The spinless Salpeter equation for a particle of mass 2 in a potential that changes its power

In the continuum in three dimensions (ħ = c = 1), H = √(p² + 4) + V(r), with V = 0.5r²/(1 + r). Bound the lowest level E for ℓ = 0, 1 and 3. Gaps are relative to the kinetic energy, without the rest mass.

Bounds are rounded outwards (lower ones down, upper ones up). Gaps and other percentages come from the printed numbers.

Two local substitutes for the root give lower bounds. One is Herbst's inequality, which in the sector ℓ is |p| ≥ C/r with C = 2Γ(ℓ/2 + 1)²/Γ(ℓ/2 + ½)². It's applied after √(p² + 4) ≥ s|p| + 2√(1 − s²) for any s in [0, 1]. The other uses that the square root is operator monotone: for any φ(r), 4 + p² ≥ M = 4 + φ′ + (2ℓ + 2)φ/r − φ², so H ≥ V + √M if M ≥ 0. From above, the root lies below each tangent (4 + p² + μ²)/(2μ), which gives a Schrödinger operator, and Ritz's method can take it exactly in momentum space. All bounds are proved in interval arithmetic. Brackets show the gap to the best bound on the other side.

For ℓ = 0, where the kinetic energy is about 0.276 (uncertified):
- With C = 2/π and s = 0.37, V + 0.37C/r ≥ 0.4719, with its minimum at r ≈ 0.82, and the mass adds about 1.85806, so E ≥ 2.329 (110%).
- φ = 1.04r e^(−0.2r) gives M = 4 + 3.12e^(−0.2r) − 0.208r e^(−0.2r) − 1.0816r²e^(−0.4r) and E ≥ 2.6280 (2.0%), tightest at r ≈ 1.4.
- φ = 0.94r e^(−0.2r) + 0.412r/√(25 + r²) gives M = 4 + 2.82e^(−0.2r) − 0.188r e^(−0.2r) + 1.236/√(25 + r²) − 0.8836r²e^(−0.4r) − 0.77456r²e^(−0.2r)/√(25 + r²) − 0.169744r²/(25 + r²) − 0.412r²/(25 + r²)^(3/2) and E ≥ 2.6309 (0.92%), tightest at r ≈ 0.71 and 1.8.
- The best φ solves a Klein–Gordon problem: a validated node count shows 4 + p² ≥ max(2.632 − V, 0)², so E ≥ 2.6320 (0.52%).
- The nonrelativistic tangent μ = 2 adds 2 to the level of p²/4 + V, at most 0.66124, so E ≤ 2.6613 (11%).
- The tangent μ = 2.28 adds about 2.01719 to the level of p²/4.56 + V, at most 0.62654, so E ≤ 2.6438 (4.3%).
- The radial function e^(−1.2r) has ⟨V⟩ ≈ 0.36846 and ⟨p²⟩ = 1.44, so Jensen's inequality would put its kinetic term below 2.33239. Its momentum density, ∝ p²/(p² + 1.44)⁴, gives about 2.30101, so E ≤ 2.6695 (14%).
- Polynomials of 4, 6 and 8 terms times e^(−2.5r) give E ≤ 2.633723, 2.633442 and 2.633438 (2.8 s).
So 2.6320 ≤ E ≤ 2.633438, a gap of 0.52%. The last Ritz step gained 0.28% of that.

For ℓ = 1, where the kinetic energy is about 0.417 (uncertified):
- With C = π/2 and s = 0.5, V + 0.5C/r ≥ 0.9692, with its minimum at r ≈ 1.4, and the mass adds about 1.7321, so E ≥ 2.701 (64%).
- φ = 1.05r e^(−0.2r) gives M = 4 + 5.25e^(−0.2r) − 0.21r e^(−0.2r) − 1.1025r²e^(−0.4r) and E ≥ 2.957 (2.8%), tightest at r ≈ 1.7.
- φ = 0.82r e^(−0.2r) + 0.898r/√(25 + r²) gives M = 4 + 4.1e^(−0.2r) − 0.164r e^(−0.2r) + 4.49/√(25 + r²) − 0.6724r²e^(−0.4r) − 1.47272r²e^(−0.2r)/√(25 + r²) − 0.806404r²/(25 + r²) − 0.898r²/(25 + r²)^(3/2) and E ≥ 2.9657 (0.73%), tightest at r ≈ 0.74 and 2.1.
- The best φ gives E ≥ 2.9672 (0.37%).
- The nonrelativistic tangent μ = 2 adds 2 to the level of p²/4 + V, at most 1.02036, so E ≤ 3.0204 (13%).
- The tangent μ = 2.42 adds about 2.03645 to the level of p²/4.84 + V, at most 0.94528, so E ≤ 2.9818 (3.5%).
- The radial function r e^(−1.4r) has ⟨V⟩ ≈ 0.58682 and ⟨p²⟩ = 1.96, so Jensen's inequality would put its kinetic term below 2.44132. Its momentum density, ∝ p⁴/(p² + 1.96)⁶, gives about 2.41328, so E ≤ 3.0001 (7.9%).
- Polynomials of 4, 6 and 8 terms times r e^(−3r) give E ≤ 2.968948, 2.968755 and 2.968753 (2.9 s).
So 2.9672 ≤ E ≤ 2.968753, a gap of 0.37%. The last Ritz step gained 0.13% of that.

For ℓ = 3, where the kinetic energy is about 0.655 (uncertified):
- With C = 9π/8 and s = 0.63, V + 0.63C/r ≥ 1.7682, with its minimum at r ≈ 2.2, and the mass adds about 1.5532, so E ≥ 3.321 (33%).
- φ = 1.1r e^(−0.2r) gives M = 4 + 9.9e^(−0.2r) − 0.22r e^(−0.2r) − 1.21r²e^(−0.4r) and E ≥ 3.517 (3.2%), tightest at r ≈ 2.4.
- φ = 0.72r e^(−0.2r) + 26.16r/(100 + r²) gives M = 4 + 6.48e^(−0.2r) − 0.144r e^(−0.2r) − 0.5184r²e^(−0.4r) + 235.44/(100 + r²) − 37.6704r²e^(−0.2r)/(100 + r²) − 736.6656r²/(100 + r²)² and E ≥ 3.5350 (0.49%), tightest at r ≈ 0.85 and 2.9.
- The best φ gives E ≥ 3.5369 (0.20%).
- The nonrelativistic tangent μ = 2 adds 2 to the level of p²/4 + V, at most 1.64420, so E ≤ 3.6442 (16%).
- The tangent μ = 2.66 adds about 2.08188 to the level of p²/5.32 + V, at most 1.47187, so E ≤ 3.5538 (2.6%).
- The radial function r³ e^(−1.8r) has ⟨V⟩ ≈ 0.90102 and ⟨p²⟩ = 3.24, so Jensen's inequality would put its kinetic term below 2.69073. Its momentum density, ∝ p⁸/(p² + 3.24)¹⁰, gives about 2.66072, so E ≤ 3.5618 (3.8%).
- Polynomials of 4, 6 and 8 terms times r³ e^(−2.5r) give E ≤ 3.538384, 3.538230 and 3.538227 (3.2 s).
So 3.5369 ≤ E ≤ 3.538227, a gap of 0.20%. The last Ritz step gained 0.23% of that.

The step from ℓ = 0 to ℓ = 1 is therefore between 0.3337 and 0.3368.